34 + 2 unequal charges on the sphere S⁴ with the logarithmic repulsion −ln r

36 classical particles lie on the unit sphere in ℝ⁵: 34 of kind A with charge q = 1 and 2 of kind B with charge q = 2. A pair at chord distance r has the energy qq′ times −ln r. Enclose the lowest total energy E₀.

Bounds are rounded outwards (lower ones down, upper ones up). Unless stated otherwise, gaps come from the printed bounds.

With t = x·y = 1 − r²/2, two unit charges have f(t) = −½ ln(2 − 2t). The zonal polynomials of S⁴ are P₁ = t, P₂ = (5t² − 1)/4, P₃ = (7t³ − 3t)/4, P₄ = (21t⁴ − 14t² + 1)/8, … By the addition theorem, Σ_ij z_i z_j P_k(t_ij) ≥ 0 for any weights z.

First take z = q. Then any h = Σ c_k P_k ≤ f with c₁, c₂, … ≥ 0 gives E₀ ≥ [1444c₀ − 42h(1)]/2, as Σq = 38 and Σq² = 42. That is the Delsarte–Yudin problem for M = 722/21 ≈ 34.381 equal particles. If their low multipoles vanished, a particle's partners would have Σ t^j = M⟨t^j⟩ − 1, with the uniform average ⟨t^j⟩, that is −1, 5.8762, −1, 1.9469, −1, 0.6372, … The best h of degree m touches f at the nodes t of their Gauss or Radau rule, with weights w, and proves 21 Σ w f. The table uses the unrounded t and w.
m | t (w) | f(t) | lower bound
1 | −0.030 (33.38) | −0.3613 | −253.3
2 | −1 (5.24), 0.151 (28.14) | −0.6931, −0.2650 | −232.9
3 | −0.491 (15.08), 0.350 (18.3) | −0.5463, −0.1312 | −223.44
4 | −1 (1.28), −0.353 (16.78), 0.405 (15.33) | −0.6931, −0.4978, −0.08739 | −222.079
5 | −0.828 (2.97), −0.286 (16), 0.419 (14.41) | −0.6482, −0.4724, −0.07505 | −221.878

A single h touches f at the same t for all pairs, whatever their charges. Instead give pairs of the kinds a and b their own h_ab = c_ab + Σ G_k[a, b] P_k ≤ f. If the matrices G_k are positive semidefinite, each multipole term T_k = ½ Σ_ij q_i q_j G_k[a_i, a_j] P_k(t_ij) is nonnegative, and E is a constant plus Σ_pairs qq′(f − h_ab) + Σ T_k. A certificate of degree 4, checked in interval arithmetic, is
h_AA = −0.28633 + 0.5882 P₁ + 0.2673 P₂ + 0.1247 P₃ + 0.0386 P₄
h_AB = −0.2889 + 0.5758 P₁ + 0.2467 P₂ + 0.1006 P₃ + 0.0249 P₄
h_BB = −0.29215 + 0.5637 P₁ + 0.2278 P₂ + 0.0812 P₃ + 0.0161 P₄
The G_k pass an exact positivity test, with determinants 2.3×10⁻⁵, 3.0×10⁻⁵, 5.3×10⁻⁶, 1.5×10⁻⁶. The constant is qq′c_ab for each pair, less ½q² Σ_k G_k[a, a] for each particle:
E₀ ≥ 561 × (−0.28633) + 136 × (−0.2889) + 4 × (−0.29215) − 17 × 1.0188 − 4 × 0.8888 = −221.96493.

Semidefinite programs give the best certificates. The middle columns are the dual optimum's nearest shell with at least 0.05 partners, as t (partners), and are uncertified.
degree | A around A | A around B | B around B | lower bound | seconds
1 | −0.024 (33) | −0.053 (34) | −0.082 (1) | −253.3 | 0.07
2 | 0.16 (27.79) | 0.112 (28.69) | 0.063 (1) | −232.9 | 0.1
4 | 0.429 (14.54) | 0.295 (19.77) | −0.653 (0.56) | −221.954 | 0.2
5 | 0.449 (13.38) | 0.32 (17.08) | 0.19 (1) | −221.666 | 0.2
6 | 0.449 (13.38) | 0.32 (17.08) | 0.19 (1) | −221.666 | 0.3
10 | 0.45 (13.26) | 0.32 (17.08) | 0.193 (1) | −221.658 | 0.4
18 | 0.45 (13.26) | 0.32 (17.08) | 0.193 (1) | −221.658 | 0.7

The best of 800 numerical descents has its nearest pairs in these ranges (up to four in a row).
pairs | t (partners) | energy of all such pairs
A around A | 0.54 to 0.42 (11.24), 0.35 (1.41), 0.08 to 0.03 (1.06), −0.04 to −0.07 (4.59) | −173.6546
A around B | 0.33 to 0.28 (18), −0.35 to −0.41 (9), −0.51 (6), −0.99 (1) | −46.9820
B around B | 0.23 (1) | −0.8733
So −221.658 ≤ E₀ ≤ −221.509. Relative to the correlation energy (the 27.70 saved over random positions), the gap is 1.3% with a single h of degree 5, and with matrices 115% at degree 1, 41% at 2, 1.6% at 4, 0.57% at 5, 0.57% at 6, 0.54% at 10 and 0.54% at 18.

From unrounded values, the last gap comes from f − h on AA pairs (42%), T₅ (18%), T₃ (10%), T₉ (9%) and other terms, each no larger (21% in all). In the degree-18 certificate, the top eigenvectors of G₁, G₂, …, times the charges, weight a B 1.95, 1.78, 1.47, 0.95, 0.1 times as much as an A, against the charge ratio 2.